Temple's inequality for a well between two plateaus

(a) A particle on the line has H = −d²/dx² + V with V = 20 tanh⁴x + 4 tanh x (ħ²/2m = 1). E₀ is its lowest energy. Enclose E₀ from the mean and variance of H in simple states, with a proved bound on the next level.
(b) As in (a), with V = 60 tanh⁴x + 4 tanh x.

Bounds are rounded outwards (lower ones down, upper ones up), and ρ is rounded down. Gaps and percentages come from the rounded numbers as printed.

(a) Put t = tanh x ∈ (−1, 1), so that t′ = 1 − t² and V = 20t⁴ + 4t, which tends to 16 on the left and 24 on the right.

Let E₁ be the bottom of the rest of the spectrum. The Rosen–Morse potential V₀ = 63t²/4 + 7t/2 has levels eₙ = 63/4 − (7/2 − n)² − (49/16)/(7/2 − n)² while 7/2 − n > √7/2, and a continuum from 49/4. Since
  V − V₀ + 7/2 = 20t⁴ − 63t²/4 + t/2 + 7/2 = 20(t² − 2/5)² + (1/4)(t + 1)² + 1/20 ≥ 0
min–max gives E₁ ≥ 901/100 − 7/2 = 551/100.

If E₁ ≥ ρ, then (H − E₀)(H − ρ) ≥ 0, so a state of mean energy η < ρ and variance σ² gives Temple's bounds η − σ²/(ρ − η) ≤ E₀ ≤ η. Take ρ = 11/2.

For ψ = φ = e^(−x/2) sech³x, (H − 11/4)ψ = (20t⁴ − 12t² + t)φ. Averaging over the normalized φ², (n + 6)⟨tⁿ⁺¹⟩ = n⟨tⁿ⁻¹⟩ − ⟨tⁿ⟩, so ⟨t⟩ = −1/6, ⟨t²⟩ = 1/6, ⟨t³⟩ = −1/16, ⟨t⁴⟩ = 1/16, ⟨t⁵⟩ = −1/32, ⟨t⁶⟩ = 1/32 and ⟨t⁸⟩ = 7/384. Then
  (ψ, (H − 11/4)ψ) = ⟨20t⁴ − 12t² + t⟩ = 5/4 − 2 − 1/6 = −11/12
  ‖(H − 11/4)ψ‖² = ⟨400t⁸ − 480t⁶ + 40t⁵ + 144t⁴ − 24t³ + t²⟩ = 175/24 − 15 − 5/4 + 9 + 3/2 + 1/6 = 41/24
so η = 11/4 − 11/12 = 11/6 and σ² = 41/24 − (11/12)² = 125/144. Thus E₀ ≥ 11/6 − (125/144)/(11/2 − 11/6) = 281/176 > 1.596.

So 1.596 ≤ E₀ ≤ 1.834, a gap of 8.3% of the zero-point energy (2.87). Numerically (uncertified) E₀ ≈ 1.7667. On the same scale the lower bound misses it by 5.9%, and the upper by 2.3%. Weinstein's η − σ, which is first order in σ, gives only E₀ ≥ 0.901 for this state.

(b) Put t = tanh x ∈ (−1, 1), so that t′ = 1 − t² and V = 60t⁴ + 4t, which tends to 56 on the left and 64 on the right.

The Rosen–Morse potential V₀ = 30t² + 4t has levels eₙ = 30 − (5 − n)² − 4/(5 − n)² while 5 − n > √2, and a continuum from 26. Since
  V − V₀ + 15/4 = 60t⁴ − 30t² + 15/4 = 60(t² − 1/4)² ≥ 0
min–max gives E₁ ≥ 55/4 − 15/4 = 10.

Take ρ = 10.

For ψ = φ = e^(−x/2) sech⁵x, (H − 19/4)ψ = (60t⁴ − 30t² − t)φ. Averaging over the normalized φ², (n + 10)⟨tⁿ⁺¹⟩ = n⟨tⁿ⁻¹⟩ − ⟨tⁿ⟩, so ⟨t⟩ = −1/10, ⟨t²⟩ = 1/10, ⟨t³⟩ = −1/40, ⟨t⁴⟩ = 1/40, ⟨t⁵⟩ = −1/112, ⟨t⁶⟩ = 1/112 and ⟨t⁸⟩ = 1/256. Then
  (ψ, (H − 19/4)ψ) = ⟨60t⁴ − 30t² − t⟩ = 3/2 − 3 + 1/10 = −7/5
  ‖(H − 19/4)ψ‖² = ⟨3600t⁸ − 3600t⁶ − 120t⁵ + 900t⁴ + 60t³ + t²⟩ = 225/16 − 225/7 + 15/14 + 45/2 − 3/2 + 1/10 = 2291/560
so η = 19/4 − 7/5 = 67/20 and σ² = 2291/560 − (7/5)² = 5967/2800. Thus E₀ ≥ 67/20 − (5967/2800)/(10 − 67/20) = 5641/1862 > 3.02.

So 3.02 ≤ E₀ ≤ 3.35, a gap of 8.1% of the zero-point energy (4.05). Numerically (uncertified) E₀ ≈ 3.284. On the same scale the lower bound misses it by 6.5%, and the upper by 1.6%. Weinstein's η − σ, which is first order in σ, gives only E₀ ≥ 1.89 for this state.